Two qubits with Heisenberg exchange, and one mode with transverse coupling

With Pauli matrices X, Y, Z and an untruncated oscillator a, in units of a's quantum,
H = Z₁ + Z₂ − 0.5(X₁X₂ + Y₁Y₂ + Z₁Z₂) + a†a + 0.8(X₁ − X₂)(a + a†).
Bound the ground energy E from below, by sums of squares and by constraints on the ground state's moments.

Bounds are rounded outwards (lower ones down, upper ones up). Gaps and percentages come from the printed numbers, unless stated otherwise.

H is real and commutes with Z₁Z₂(−1)^(a†a) and the relabelling (2 → 1, 1 → 2, a → −a). A Ritz state with up to 16 quanta gives E ≤ −2.979560, which is S ≈ 0.480 below the uncoupled level at −2.500. Dropping the square A†A with A = 0.8(X₁ − X₂) + a leaves −1.28 + Z₁ + Z₂ + 0.78X₁X₂ − 0.5(Y₁Y₂ + Z₁Z₂), so E ≥ −4.1546, a gap of 2.4 S.

Any other squares A†A may be dropped too, if what remains acts on the qubits alone. Letting A combine a, a† and qubit operators of the same symmetry gives −3.0922, closing 90% of that gap. Further terms in A, the best pair first, with the runners-up in brackets:
X₁X₂a and X₁X₂a†: −2.9891, 99% closed (in their place, the pair with Z₁Z₂a would reach about −3.0270 and that with Y₁Y₂a −3.0415).

Pruned and rounded, such a certificate is H = R + Σ Qᵢⱼvᵢ†vⱼ, with Q positive semidefinite and given by its lower triangle:
v = (X₁ − X₂, X₁Z₂ − Z₁X₂, i(Y₁Z₂ − Z₁Y₂), a, a†, X₁X₂a, X₁X₂a†),
Q = [0.652; 0.519, 0.418; 0.021, 0.019, 0.003; 0.339, 0.26, 0.004, 0.245; −0.331, −0.26, −0.008, −0.202, 0.183; −0.406, −0.315, −0.006, −0.197, 0.197, 0.315; −0.386, −0.315, −0.018, −0.197, 0.197, 0.202, 0.257].
Expanding reproduces H's terms with oscillators, here up to adjoints and relabelling:
X₁a: 0.339 − 0.331 + 0.406 + 0.386 = 0.8
a†a: 0.245 + 0.183 + 0.315 + 0.257 = 1
iY₁a: 0.315 − 0.315 = 0
X₁Z₂a: 0.26 − 0.26 = 0
iY₁Z₂a: −0.004 − 0.008 − 0.006 + 0.018 = 0
a²: −0.202 + 0.202 = 0
X₁X₂a²: −0.197 + 0.197 = 0
X₁X₂a†a: −2·0.197 + 2·0.197 = 0
What remains is R = −2.586 + 0.416(X₁X₂ − Z₁Z₂) + 0.42Y₁Y₂, whose lowest eigenvalue gives E ≥ −3.006. This short version closes 98% of the first gap.

Allowing every A that is linear in the oscillator is the same as minimizing ⟨H⟩ over moments of degree 2 with all ⟨A†A⟩ ≥ 0, and gives −2.98053. An eigenstate also has ⟨[H, O]⟩ = 0, which that optimum violates. Of the most violated cases, these four gain most, with shares from unrounded bounds:
[H, X₁X₂a²] = 1.6(X₁a − X₂a) − 2X₁X₂a² + 2i(X₁Y₂a² + Y₁X₂a²) has the mean 0.015. Imposed alone, it closes 1.2% of what is left.
[H, X₁a] = −0.8 + 0.8X₁X₂ − X₁a + 2iY₁a − i(Y₁Z₂a − Z₁Y₂a) has the mean 0.0025. Imposed alone, it closes under 1% of what is left.
[H, iY₁Z₂a] = −0.8(Y₁Y₂ + Z₁Z₂) − X₁a + X₂a + 2X₁Z₂a − iY₁Z₂a − 1.6(Y₁Y₂a² + Y₁Y₂a†a + Z₁Z₂a² + Z₁Z₂a†a) has the mean 0.0025. Imposed alone, it closes under 1% of what is left.
[H, X₁Z₂a] = −0.8Z₂ + 0.8iX₁Y₂ − i(Y₁a − Y₂a) − X₁Z₂a + 2iY₁Z₂a + 1.6i(X₁Y₂a² + X₁Y₂a†a) has the mean 2.0e-4. Imposed alone, it closes under 1% of what is left.
A ground state has ⟨O†[H, O]⟩ ≥ 0 as well, since O cannot lower its energy. One case limits the fourth moment:
O = a²: ⟨1.6(X₁a†²a − X₂a†²a) + 2a†²a²⟩ ≤ 0.

In the table O runs over the products whose commutator fits the degree, and ⟨Oᵢ†[H, Oⱼ]⟩ is a positive matrix. A row keeps the bound from a subset of its constraints if that came out higher.
constraints | moments | lower bound | gap/S | time
degree 2: squares | 19 | −2.98053 | 0.0020 | 20 ms
and [H, O] | 19 | −2.97990 | 7.1e-4 | 20 ms
and O†[H, O] | 19 | −2.97990 | 7.1e-4 | 50 ms
degree 4: squares alone | 44 | −2.98053 | 0.0020 | 40 ms
and O†[H, O] for O = a² | 44 | −2.97984 | 5.8e-4 | 30 ms
and [H, O] | 44 | −2.97967 | 2.3e-4 | 40 ms
and O†[H, O] | 44 | −2.979576* | 3.3e-5 | 0.2 s
*Proved, but the solver was too inaccurate to tell whether these constraints give more.
Squares of degree 4 alone gain nothing, as their quartic terms cannot cancel. The solver's residuals are bounded with the ground state's ‖aᵏψ‖ ≤ 1.6ᵏ, which follows from taking those powers for O. Maximizing ⟨H⟩ under the last row's constraints gives E ≤ −2.979541 with no trial state.

With ⟨H⟩ held below the Ritz bound, the sixth row encloses these moments of the equal mixture of ground states:
moment | first row's optimum (uncertified) | proved
⟨Z₁⟩ | −0.764 | [−0.763, −0.760]
⟨X₁X₂⟩ | −0.432 | [−0.442, −0.439]
⟨Y₁Y₂⟩ | 0.105 | [0.1096, 0.1101]
⟨Z₁Z₂⟩ | 0.673 | [0.668, 0.671]
⟨X₁a⟩ | −0.638 | [−0.646, −0.641]
⟨a²⟩ | 1.020 | [1.026, 1.033]
⟨a†a⟩ | 0.761 | [0.769, 0.777]